A one-dimensional mixture of three Bose gases and one Fermi gas with contact repulsion

Spinless particles fill an infinite line, with ħ = 1, total density 1 and pair potentials λc δ(x − x′). We bound the ground-state energy per particle, E, at λ = 0.02, 0.1, 1 and 5.

Species | Density | Mass | c with A | c with B | c with C | c with D
A (boson) | 0.2 | 1 | 4 | 1 | 0 | 3
B (boson) | 0.3 | 1 | 1 | 5 | 2 | 0
C (boson) | 0.3 | 1 | 0 | 2 | 4 | 2
D (fermion) | 0.2 | 1 | 3 | 0 | 2 | –

Bounds on E and e(γ) are rounded outwards (lower ones down, upper ones up). Gaps come from the printed numbers.

A Lieb–Liniger gas of density n, inverse mass μ and coupling g has the energy density μn³e(γ)/2, with γ = g/(μn). Here e rises from γ at weak coupling to π²/3, and is enclosed from its integral equation, at the unrounded γ. The lowest state of any symmetry is bosonic, so this is a lower bound for any set of species that share μ and g. Split H into such pieces, where the μ's of those that hold a species add to at most its 1/mass, and the g's of those that hold a pair to at most its λc. The pieces' energies add to a lower bound. Like fermions never meet, so their coupling counts as ∞.

λ | Piece | n | μ | g | γ | e(γ) ≥ | Energy
0.02 | AB | 0.5 | 0.22 | 0.02 | 0.182 | 0.1510 | 0.002076
0.02 | AD | 0.4 | 0.065 | 0.06 | 2.31 | 1.152 | 0.002396
0.02 | BC | 0.6 | 0.54 | 0.04 | 0.123 | 0.1060 | 0.006182
0.02 | CD | 0.5 | 0.06 | 0.04 | 1.33 | 0.7923 | 0.002971
0.02 | B | 0.3 | 0.24 | 0.04 | 0.556 | 0.3995 | 0.001294
0.02 | D | 0.2 | 0.875 | ∞ | ∞ | 3.289 | 0.011512
So E ≥ 0.02643.
0.1 | AB | 0.5 | 0.22 | 0.1 | 0.909 | 0.5938 | 0.00816
0.1 | AD | 0.4 | 0.32 | 0.3 | 2.34 | 1.163 | 0.01191
0.1 | BC | 0.6 | 0.57 | 0.2 | 0.585 | 0.4168 | 0.02566
0.1 | CD | 0.5 | 0.3 | 0.2 | 1.33 | 0.7923 | 0.01486
0.1 | B | 0.3 | 0.21 | 0.2 | 3.17 | 1.396 | 0.00396
0.1 | D | 0.2 | 0.38 | ∞ | ∞ | 3.289 | 0.00500
So E ≥ 0.0695.
1 | AB | 0.5 | 0.38 | 1 | 5.26 | 1.811 | 0.0430
1 | AD | 0.4 | 0.62 | 3 | 12.1 | 2.439 | 0.0484
1 | BC | 0.6 | 0.62 | 2 | 5.38 | 1.828 | 0.1224
1 | CD | 0.5 | 0.378 | 2 | 10.6 | 2.350 | 0.0555
1 | D | 0.2 | 0.002 | ∞ | ∞ | 3.289 | 0.00003
So E ≥ 0.269. Unused coupling: BB 2.
5 | AB | 0.5 | 0.3 | 5 | 33.3 | 2.9293 | 0.054924
5 | AD | 0.4 | 0.7 | 15 | 53.6 | 3.0576 | 0.068490
5 | BC | 0.6 | 0.7 | 10 | 23.8 | 2.8031 | 0.211914
5 | CD | 0.5 | 0.299 | 10 | 66.9 | 3.1018 | 0.057965
5 | D | 0.2 | 0.001 | ∞ | ∞ | 3.2898 | 0.000013
So E ≥ 0.3933. Unused coupling: BB 10.

From above, a group of species shares one Lieb–Liniger wavefunction, with μ averaged over its particles and g over its pairs. Groups that overlap are independent, and add the mean field λc n n′ for each two of their species. Separate domains divide the line; n is then the density inside one, and its energy is weighted by its share.

λ | Group | Domain (share) | n | μ | g | γ | e(γ) ≤ | Energy
0.02 | A | 1 (1) | 0.2 | 1 | 0.08 | 0.400 | 0.30292 | 0.001212
0.02 | B | 1 (1) | 0.3 | 1 | 0.1 | 0.333 | 0.25883 | 0.003494
0.02 | C | 1 (1) | 0.3 | 1 | 0.08 | 0.267 | 0.21282 | 0.002873
0.02 | D | 1 (1) | 0.2 | 1 | ∞ | ∞ | 3.2899 | 0.013160
Mean field adds 0.009600, so E ≤ 0.03034.
0.1 | A | 1 (1) | 0.2 | 1 | 0.4 | 2.00 | 1.051 | 0.00420
0.1 | B | 1 (1) | 0.3 | 1 | 0.5 | 1.67 | 0.9284 | 0.01253
0.1 | C | 1 (1) | 0.3 | 1 | 0.4 | 1.33 | 0.7925 | 0.01070
0.1 | D | 1 (1) | 0.2 | 1 | ∞ | ∞ | 3.290 | 0.01316
Mean field adds 0.04800, so E ≤ 0.0886.
1 | A | 1 (0.48) | 5/12 | 1 | 4 | 9.60 | 2.282 | 0.0396
1 | C | 1 (0.48) | 0.625 | 1 | 4 | 6.40 | 1.972 | 0.1155
1 | B | 2 (0.52) | 15/26 | 1 | 5 | 8.67 | 2.207 | 0.1102
1 | D | 2 (0.52) | 5/13 | 1 | ∞ | ∞ | 3.290 | 0.0487
So E ≤ 0.314.
5 | A | 1 (0.5) | 0.4 | 1 | 20 | 50.0 | 3.0422 | 0.04868
5 | C | 1 (0.5) | 0.6 | 1 | 20 | 33.3 | 2.9294 | 0.15819
5 | B | 2 (0.5) | 0.6 | 1 | 25 | 41.7 | 2.9962 | 0.16179
5 | D | 2 (0.5) | 0.4 | 1 | ∞ | ∞ | 3.2899 | 0.05264
So E ≤ 0.4213.

Method | λ = 0.02 | λ = 0.1 | λ = 1 | λ = 5
E ≥, pieces of one species (0.1 s per λ) | 0.02073 | 0.0405 | 0.093 | 0.1100
E ≥, pieces of up to two species (0.07 s) | 0.02643 | 0.0695 | 0.269 | 0.3933
E ≥, pieces of up to three species (0.08 s) | 0.02643 | 0.0695 | 0.269 | 0.3933
E ≥, pieces of up to four species (0.07 s) | 0.02643 | 0.0695 | 0.269 | 0.3933
E ≤, all independent | 0.03034 | 0.0886 | 0.574 | 2.5101
E ≤, one group | 1.64494 | 1.6450 | 1.645 | 1.6450
E ≤, all apart | 0.09968 | 0.2625 | 0.937 | 1.4291
E ≤, best grouping | 0.03034 | 0.0886 | 0.314 | 0.4213
best gap/upper bound | 13% | 22% | 14% | 6.6%